Three qubits on a triangle with ZZ coupling, and one mode with tilted coupling

With Pauli matrices X, Y, Z and an untruncated oscillator a, in units of a's quantum,
H = Z₁ + Z₂ + 2Z₃ − 0.5(Z₁Z₂ + Z₁Z₃ + Z₂Z₃) + a†a + (0.8X₂ + 0.4Z₂)(a + a†).
Bound the ground energy E from below, by sums of squares and by constraints on the ground state's moments.

Bounds are rounded outwards (lower ones down, upper ones up). Gaps and percentages come from the printed numbers, unless stated otherwise.

H is real and commutes with Z₃ and Z₁. A Ritz state with up to 10 quanta gives E ≤ −5.8703862, which is S ≈ 0.370 below the uncoupled level at −5.500. Dropping the square A†A with A = 0.8X₂ + 0.4Z₂ + a leaves −0.8 + Z₁ + Z₂ + 2Z₃ − 0.5(Z₁Z₂ + Z₁Z₃ + Z₂Z₃), so E ≥ −6.3000, a gap of 1.2 S.

Any other squares A†A may be dropped too, if what remains acts on the qubits alone. Letting A combine a, a† and qubit operators of the same symmetry gives −5.8902, closing 95% of that gap. Further terms in A, the best pair first, with the runners-up in brackets:
Z₁X₂Z₃a and Z₁X₂Z₃a†: −5.8714, 99.8% closed (in their place, the pair with X₂a would reach about −5.8714 and that with Z₁X₂a −5.8714).

Pruned and rounded, such a certificate is H = R + Σ Qᵢⱼvᵢ†vⱼ, with Q positive semidefinite and given by its lower triangle:
v = (X₂, Z₁Z₃, iZ₁Y₂Z₃, a, a†, Z₁X₂Z₃a, Z₁X₂Z₃a†),
Q = [1.023; −0.023, 0.151; −1, −0.111, 1.135; 0.367, −0.183, −0.255, 0.429; 0.239, 0.032, −0.255, 0.021, 0.072; 0.1, 0.176, −0.35, −0.023, 0.034, 0.482; 0.051, 0.018, −0.05, −0.034, 0.023, −0.021, 0.017].
Expanding reproduces H's terms with oscillators, here up to adjoints:
X₂a: 0.367 + 0.239 + 0.176 + 0.018 = 0.8
Z₂a: 0.35 + 0.05 = 0.4
a†a: 0.429 + 0.072 + 0.482 + 0.017 = 1
Z₁Z₃a: 0.1 + 0.051 − 0.183 + 0.032 = 0
iZ₁Y₂Z₃a: 0.255 − 0.255 = 0
a²: 0.021 − 0.021 = 0
Z₁X₂Z₃a²: −0.034 + 0.034 = 0
Z₁X₂Z₃a†a: −2·0.023 + 2·0.023 = 0
What remains is R = −2.398 + Z₁ + Z₂ + 2Z₃ − 0.5(Z₁Z₂ + Z₁Z₃ + Z₂Z₃) − 2Z₁Z₂Z₃, whose lowest eigenvalue gives E ≥ −5.898. This short version closes 94% of the first gap.

Allowing every A that is linear in the oscillator is the same as minimizing ⟨H⟩ over moments of degree 2 with all ⟨A†A⟩ ≥ 0, and gives −5.87071. An eigenstate also has ⟨[H, O]⟩ = 0, which that optimum violates. Of the most violated cases, these four gain most, with shares from unrounded bounds:
[H, Z₂a] = −0.4 − 0.8iY₂ − Z₂a − 1.6i(Y₂a² + Y₂a†a) has the mean 0.0086. Imposed alone, it closes 9.6% of what is left.
[H, Z₂Z₃a] = −0.4Z₃ − 0.8iY₂Z₃ − Z₂Z₃a − 1.6i(Y₂Z₃a² + Y₂Z₃a†a) has the mean −0.0086. Imposed alone, it closes 9.6% of what is left.
[H, Z₁Z₂a] = −0.4Z₁ − 0.8iZ₁Y₂ − Z₁Z₂a − 1.6i(Z₁Y₂a² + Z₁Y₂a†a) has the mean −0.0086. Imposed alone, it closes 9.6% of what is left.
[H, Z₁Z₂Z₃a] = −0.4Z₁Z₃ − 0.8iZ₁Y₂Z₃ − Z₁Z₂Z₃a − 1.6i(Z₁Y₂Z₃a² + Z₁Y₂Z₃a†a) has the mean 0.0086. Imposed alone, it closes 9.6% of what is left.
A ground state has ⟨O†[H, O]⟩ ≥ 0 as well, since O cannot lower its energy. One case limits the fourth moment:
O = a²: ⟨1.6X₂a†²a + 0.8Z₂a†²a + 2a†²a²⟩ ≤ 0.

In the table O runs over the products whose commutator fits the degree, and ⟨Oᵢ†[H, Oⱼ]⟩ is a positive matrix. A row keeps the bound from a subset of its constraints if that came out higher.
constraints | moments | lower bound | gap/S | time
degree 2: squares | 55 | −5.87071 | 8.8e-4 | 20 ms
and [H, O] | 55 | −5.87053 | 3.9e-4 | 20 ms
and O†[H, O] | 55 | −5.87053* | 3.9e-4 | 80 ms
degree 4: squares alone | 131 | −5.87071 | 8.8e-4 | 0.1 s
and O†[H, O] for O = a² | 131 | −5.870421 | 9.4e-5 | 80 ms
and [H, O] | 131 | −5.870403 | 4.5e-5 | 90 ms
and O†[H, O] | 131 | −5.8703907* | 1.2e-5 | 0.8 s
*Proved, but the solver was too inaccurate to tell whether these constraints give more.
Squares of degree 4 alone gain nothing, as their quartic terms cannot cancel. The solver's residuals are bounded with the ground state's ‖aᵏψ‖ ≤ 1.2ᵏ, which follows from taking those powers for O. Maximizing ⟨H⟩ under the last row's constraints gives E ≤ −5.8703820 with no trial state.

With ⟨H⟩ held below the Ritz bound, the sixth row encloses these moments of the equal mixture of ground states:
moment | first row's optimum (uncertified) | proved
⟨Z₁⟩ | −1.000 | [−1.0000, −0.9999]
⟨Z₂⟩ | −0.921 | [−0.9213, −0.9212]
⟨Z₃⟩ | −1.000 | [−1.0000, −0.9999]
⟨Z₁Z₂⟩ | 0.921 | [0.9212, 0.9213]
⟨Z₁Z₃⟩ | 1.000 | [0.9999, 1.0000]
⟨Z₂Z₃⟩ | 0.921 | [0.9212, 0.9213]
⟨X₂a⟩ | −0.312 | [−0.3111, −0.3110]
⟨Z₂a⟩ | −0.537 | [−0.5380, −0.5378]
⟨a²⟩ | 0.464 | [0.4639, 0.4640]